A Delsarte–Yudin test of the 6-element subsets of 13 objects as a ground state of 1/(r² + 2) on S¹¹

N = 1716 classical particles lie on the unit sphere in ℝ¹², and r is the chord between two. The energy E sums 1/(r² + 2) over all 1471470 pairs, and E₀ is its minimum. The candidate is the vectors in ℝ¹³ with 6 entries 7 and 7 entries −6, normalized, in the hyperplane of zero sum.

Bounds are rounded outwards (lower ones down, upper ones up). Unlike other decimals, differences from a bound (also as percentages) use its printed value.

Each has squared length 546. Moving j of the positive entries, in C(6, j) C(7, j) ways, lowers the dot product by 169j, so the inner product of the unit vectors is 1 − (13/42)j.

With t = x·y = 1 − r²/2, a pair has f(t) = 1/(4 − 2t). The zonal polynomials of S¹¹ are P₁ = t, P₂ = (12t² − 1)/11, P₃ = (14t³ − 3t)/11, P₄ = (224t⁴ − 84t² + 3)/143, P₅ = (288t⁵ − 160t³ + 15t)/143, P₆ = (384t⁶ − 288t⁴ + 48t² − 1)/143, P₇ = (528t⁷ − 504t⁵ + 126t³ − 7t)/143, … Decimals are calculated from unrounded values, and then rounded.
t | partners n | f | P₂ | P₃ | P₄ | P₅
−6/7 | 7 | 7/40 | 383/539 | −306/539 | 1641/3773 | −58626/184877
−23/42 | 126 | 21/107 | 382/1617 | −3473/58212 | −4372/305613 | 0.027118
−5/21 | 525 | 21/94 | −47/1617 | 695/14553 | −2227/305613 | −0.011414
1/14 | 700 | 7/27 | −46/539 | −41/2156 | 68/3773 | 2621/369754
8/21 | 315 | 21/68 | 109/1617 | −488/14553 | −869/27783 | −0.0057392
29/42 | 42 | 21/55 | 694/1617 | 13427/58212 | 29636/305613 | 0.020186
So E/N = ½ Σ n f = 219.01923. The candidate's structure factors S_k = 1 + Σ n P_k are S₁ = 0, S₂ = 0, S₃ = 13/33, S₄ = 520/99, S₅ = 780/3773, S₆ = 27092/14553, S₇ = 0.21436, S₈ = 1.2535, so it's a 2-design. Any configuration's S_k are sums of squares, and for h = Σ c_k P_k,
2E/N = 1716c₀ − h(1) + Σ n (f − h) + Σ_(k≥1) c_k S_k.
A bound needs h ≤ f and c₁, c₂, … ≥ 0.

In an ideal 7-design, the 1715 partners would have Σt = −1, Σt² = 142, Σt³ = −1, Σt⁴ = 415/14, Σt⁵ = −1, Σt⁶ = 1921/224, Σt⁷ = −1. Gauss quadrature puts them at the roots of 5488t⁴ + 1232t³ − 1827t² − 231t + 57, that is at −0.611, −0.2548, 0.1306, 0.5107, with weights 89.89, 617.75, 797.57, 209.79. Let h touch f nearby. The divided differences of f at −2/3, −2/3, −1/3, −1/3, 0, 0, 1/2, 1/2 start, order by order, with 3/16, 9/128, 27/896, 81/6272, 81/12544, 81/25088, 27/12544, 9/6272.
Newton's products expand as
t + 2/3 = 2/3 + P₁
(t + 2/3)² = 19/36 + (4/3) P₁ + (11/12) P₂
(t + 2/3)²(t + 1/3) = 31/108 + (139/126) P₁ + (55/36) P₂ + (11/14) P₃
(t + 2/3)²(t + 1/3)² = 851/4536 + (55/63) P₁ + (1441/864) P₂ + (11/7) P₃ + (143/224) P₄
(t + 2/3)²(t + 1/3)²t = 55/756 + (7727/18144) P₁ + (473/432) P₂ + (11/7) P₃ + (143/112) P₄ + (143/288) P₅
(t + 2/3)²(t + 1/3)²t² = 7727/217728 + (11/48) P₁ + (21307/31104) P₂ + (11/9) P₃ + (11297/8064) P₄ + (143/144) P₅ + (143/384) P₆
(t + 2/3)²(t + 1/3)²t²(t − 1/2) = 589/435456 + (227/12096) P₁ + (6017/62208) P₂ + (869/3024) P₃ + (8723/16128) P₄ + (3601/5184) P₅ + (143/256) P₆ + (13/48) P₇
So h = 0.25551064 + 0.13227054 P₁ + 0.06327122 P₂ + (59873/2107392) P₃ + (67639/5619712) P₄ + (34229/7225344) P₅ + (1287/802816) P₆ + (39/100352) P₇. The slack f − h = (9/6272)(t + 2/3)²(t + 1/3)²t²(t − 1/2)²/(2 − t) is nonnegative on [−1, 1). Hence E₀/N ≥ (1716c₀ − h(1))/2 ≈ (1716 × 0.25551064 − 7031/14112)/2, and
218.9790 ≤ E₀/N ≤ 219.0193.

These bounds differ by 0.0403, which is 49% of the 0.0819 saved over random positions. Of the slack, 0.1% comes from t = −6/7, under 0.1% from t = −23/42, under 0.1% from t = −5/21, 0.1% from t = 1/14, 0.4% from t = 8/21, 1.9% from t = 29/42, 13.9% from S₃, 78.6% from S₄, 1.2% from S₅, 3.7% from S₆ and 0.1% from S₇.

Lower degrees give 214.3 (degree 1, contacts at −0.001), 217.3 (degree 2, contacts at −1, 0.082), 218.82 (degree 3, contacts at −0.291, 0.285), 218.931 (degree 4, contacts at −1, −0.209, 0.341), 218.974 (degree 5, contacts at −0.471, −0.014, 0.444) and 218.978 (degree 6).